Building a superpotential for a potential that changes its power in two dimensions, one function at a time

In the continuum in two dimensions, H = −∇² + V(r) (ħ = 1, mass ½), with V(r) = 30r arctan(r). Bound the lowest level E with m = 0 and with |m| = 2 by factorizing H. Errors are relative to the kinetic energy.

Bounds are rounded outwards (lower ones down, upper ones up). Errors come from the printed numbers, unless stated otherwise.

For m = 0 and any φ(r), let A = d/dr − 1/(2r) + φ. On reduced radial functions H = A†A + L, where L = V + φ′ + φ/r − φ², so E ≥ inf L (Barta), as A†A ≥ 0. If the solution of Au = 0 has a finite norm and energy, it gives the upper bound ⟨L⟩. Maximizing inf L is a convex problem. Of 32 candidate terms, each step adds the one that does best and can be rounded and proved in interval arithmetic, with near ties going to the shorter formula. A few of the others, picked by rank, are compared with it, using unrounded and uncertified optima. The tables give each step's bounds, L at a few radii, and the time to round and prove the lower bound. Errors are measured from the middle of the node count's interval.

1. Alone, r/√(1 + r²) leaves an error of 11%. Using r/(1 + r²) instead would make it 2.3 times as large, and using r e^(−r²) instead would make it 2.8 times as large. With φ = 5.3r/√(1 + r²), L = 30r arctan(r) + 10.6/√(1 + r²) − 28.09r²/(1 + r²) − 5.3r²/(1 + r²)^(3/2) ≥ 9.83, tightest at r ≈ 0.45. Here u = √r exp(−5.3√(1 + r²)).
2. Adding r e^(−r²) removes 90% of the error. That gain would be 99.7% as large with r/(1 + r²), under 1% with e^(−r) and under 1% with a constant. With φ = 8.0625r/√(1 + r²) − 2.83r e^(−r²), L = 30r arctan(r) + 16.125/√(1 + r²) − 65.00390625r²/(1 + r²) − 8.0625r²/(1 + r²)^(3/2) − 5.66e^(−r²) + 5.66r²e^(−r²) + 45.63375r²e^(−r²)/√(1 + r²) − 8.0089r²e^(−2r²) ≥ 10.333, tightest at r ≈ 0.39 and 1.1. Here u = √r exp(−8.0625√(1 + r²) − 1.415e^(−r²)).
3. Adding r e^(−4r²) removes 95% of the error. That gain would be 96% as large with r/(1 + r²), under 1% with e^(−r) and under 1% with a constant. With φ = 7.86r/√(1 + r²) − 2.502r e^(−r²) − 0.166r e^(−4r²), φ′ = 7.86/(1 + r²)^(3/2) + 2.502(2r² − 1)e^(−r²) + 0.166(8r² − 1)e^(−4r²) and L ≥ 10.3836, tightest at r ≈ 0.25 and 0.75.

A validated node count gives 10.3865276 < E < 10.3865277, with a kinetic energy near 4.95.
step | lower | error | upper | error | L(0.03) | L(0.18) | L(0.37) | L(0.62) | L(1) | time
1 | 9.83 | 11% | 10.461 | 1.5% | 10.59 | 10.35 | 9.89 | 10.28 | 15.14 | 20 ms
2 | 10.333 | 1.1% | 10.386575 | 0.00096% | 10.463 | 10.406 | 10.334 | 10.427 | 10.398 | 40 ms
3 | 10.3836 | 0.059% | 10.386578 | 0.0010% | 10.3840 | 10.3837 | 10.3839 | 10.3848 | 10.4395 | 90 ms

Refitting without one term multiplies the final unrounded error by 270 (r/√(1 + r²)), 70 (r e^(−r²)) and 19 (r e^(−4r²)). At step 3 the dual optimum (uncertified), the lowest-energy distribution that these terms can't rule out, puts probabilities 0.745 and 0.255 at r ≈ 0.294 and 0.735. Its ⟨r⟩ ≈ 0.406 and ⟨V⟩ ≈ 5.44 compare with the true 0.397 and 5.44.

For |m| = 2, L = V + φ′ + 5φ/r − φ².

1. Alone, r/√(4 + r²) leaves an error of 0.67%. Using r/(4 + r²) instead would make it 8.0 times as large, and using r e^(−0.25r²) instead would make it 10 times as large. With φ = 9.88r/√(4 + r²), L = 30r arctan(r) + 59.28/√(4 + r²) − 97.6144r²/(4 + r²) − 9.88r²/(4 + r²)^(3/2) ≥ 29.613, tightest at r ≈ 0.85. Here u = r^(5/2) exp(−9.88√(4 + r²)).
2. Adding r e^(−0.25r²) removes 16% of the error. That gain would be 68% as large with r/(4 + r²). With φ = 10.4r/√(4 + r²) − 0.26r e^(−0.25r²), L = 30r arctan(r) + 62.4/√(4 + r²) − 108.16r²/(4 + r²) − 10.4r²/(4 + r²)^(3/2) − 1.56e^(−0.25r²) + 0.13r²e^(−0.25r²) + 5.408r²e^(−0.25r²)/√(4 + r²) − 0.0676r²e^(−0.5r²) ≥ 29.628, tightest at r ≈ 0.94. Here u = r^(5/2) exp(−10.4√(4 + r²) − 0.52e^(−0.25r²)).
3. Adding r/√(1 + r²) removes 99% of the error. That gain would be 98% as large with r/(1 + r²). With φ = 11.397r/√(4 + r²) − 1.42r e^(−0.25r²) + 0.67366r/√(1 + r²), φ′ = 45.588/(4 + r²)^(3/2) + 0.71(r² − 2)e^(−0.25r²) + 0.67366/(1 + r²)^(3/2) and L ≥ 29.70412, tightest at r ≈ 0.66 and 1.1.

A validated node count gives 29.7047159 < E < 29.7047160, with a kinetic energy near 13.6.
step | lower | error | upper | error | L(0.3) | L(0.53) | L(0.76) | L(1) | time
1 | 29.613 | 0.67% | 29.7074 | 0.020% | 29.680 | 29.682 | 29.624 | 29.666 | 20 ms
2 | 29.628 | 0.56% | 29.70554 | 0.0061% | 29.700 | 29.729 | 29.671 | 29.635 | 40 ms
3 | 29.70412 | 0.0044% | 29.70471643 | 3.5×10⁻⁶% | 29.70797 | 29.70448 | 29.70422 | 29.70424 | 90 ms

At step 3 the dual optimum (uncertified), the lowest-energy distribution that these terms can't rule out, puts probabilities 0.65 and 0.35 at r ≈ 0.615 and 1.09. Its ⟨r⟩ ≈ 0.781 and ⟨V⟩ ≈ 16.1 compare with the true 0.779 and 16.1.

These factorizations alone put the excitation energy between 19.3175 and 19.3212.